Certified correlations of the spin-½ Heisenberg comb on a J₁–J₂ backbone

Each cell n ∈ ℤ has spins aₙ and bₙ of length ½ (ħ = 1), and

H = Σₙ [aₙ·aₙ₊₁ + aₙ·bₙ + aₙ·aₙ₊₂].

Bound the mean of O = aₙ·aₙ₊₂, averaged over n, in every ground state, and then other correlations.

Bounds, including those on probabilities, are rounded outwards (lower ones down, upper ones up). Widths and probabilities come from the printed bounds.

The spectrum of O runs from −0.75 to 0.25. A matrix-product state of bond dimension χ = 48 has energy at most U = −0.9035 per cell. A ground state of H is a trial state for H + tΣₙO, so if that operator's energy is at least L(t), then t⟨O⟩ ≥ L(t) − U.

For t = −1, that operator is the sum of the translates of

K = 0.5 a₁·a₂ + 0.5 a₂·a₃ + 0.1 a₁·b₁ + 0.9 a₂·b₂.

The sectors of K begin at −0.8844 for total spin ½, −0.807 for 3/2 and 0.5 for 5/2. So ⟨O⟩ ≤ (−0.885 + 0.9035)/(−1) ≤ −0.018.

Averaged over translations, any state's density matrix on the consecutive sites b₁, a₂, b₂, a₃, b₃, a₄, b₄, a₅, b₅, a₆ (written b₁…a₆) has equal marginals on its first and last eight spins. Minimizing the energy over all such matrices, at round values of t picked with hindsight from the optimization below, gives:

t | L(t) | ⟨O⟩
−0.5 | −0.853 | ≤ −0.101
−0.2 | −0.8826 | ≤ −0.104
−0.1 | −0.8993 | ≤ −0.042
0.2 | −0.9694 | ≥ −0.330
0.5 | −1.066 | ≥ −0.325
1 | −1.259 | ≥ −0.356

With t optimized for each side, and shown rounded, the interval closes as follows. Each row rests on separate certificates, which are not printed. Widths are fractions of the operator's spectral range.

best cluster tried of each length, by L(0) | L(0) | best t (lower, upper) | ⟨O⟩ | width | time
a₁…a₃ | −1.046 | 1.61, −0.8596 | −0.710 to −0.056 | 65% | 0.04 s
a₁…b₃ | −1.040 | 1.57, −0.8596 | −0.709 to −0.056 | 65% | 0.05 s
a₁…a₄ | −1.007 | 1.47, −0.487 | −0.708 to −0.093 | 62% | 0.06 s
a₁…b₄ | −1.007 | 1.47, −0.486 | −0.708 to −0.094 | 61% | 0.1 s
a₁…a₅ | −0.933 | 0.453, −0.44 | −0.336 to −0.096 | 24% | 0.2 s
b₁…a₆ | −0.920 | 0.33, −0.30 | −0.318 to −0.113 | 21% | 0.8 s

Without any U, b₁…a₆ allows −0.501 to 0.25; with U = −0.49999 (χ = 1), −0.501 to 0.242; with U = −0.791 (χ = 2), −0.450 to 0.070; with U = −0.85 (χ = 4), −0.409 to −0.002; with U = −0.8937 (χ = 8), −0.343 to −0.085.

The same method bounds other means. The last two columns, from the density matrix that gives L(0) and from the trial state, are uncertified.

operator | spectral range | proved on b₁…a₆ | width | at L(0) | trial state
aₙ·aₙ₊₁ | 1 | −0.156 to −0.026 | 13% | −0.088 | −0.099
aₙ·bₙ | 1 | −0.683 to −0.521 | 16% | −0.613 | −0.632
aₙ·aₙ₊₂ | 1 | −0.318 to −0.113 | 21% | −0.218 | −0.173
bₙ·aₙ₊₁ | 1 | 0.001 to 0.131 | 13% | 0.070 | 0.079
bₙ·bₙ₊₁ | 1 | −0.162 to −0.018 | 14% | −0.086 | −0.096
bₙ·aₙ₊₂ | 1 | 0.087 to 0.221 | 13% | 0.165 | 0.135
bₙ·bₙ₊₂ | 1 | −0.319 to −0.107 | 21% | −0.220 | −0.174
bₙ·aₙ₊₃ | 1 | −0.189 to 0.026 | 22% | −0.076 | −0.061
aₙ·aₙ₊₃ | 1 | −0.026 to 0.170 | 20% | 0.084 | 0.059

These averages over n have consequences. The spins aₙ and bₙ are entangled for at least some n, as −0.521 < −0.25, the limit for separable states, and form a singlet with mean probability 77.1 to 93.3%. The signs of ⟨bₙ·aₙ₊₃⟩ and ⟨aₙ·aₙ₊₃⟩ stay open.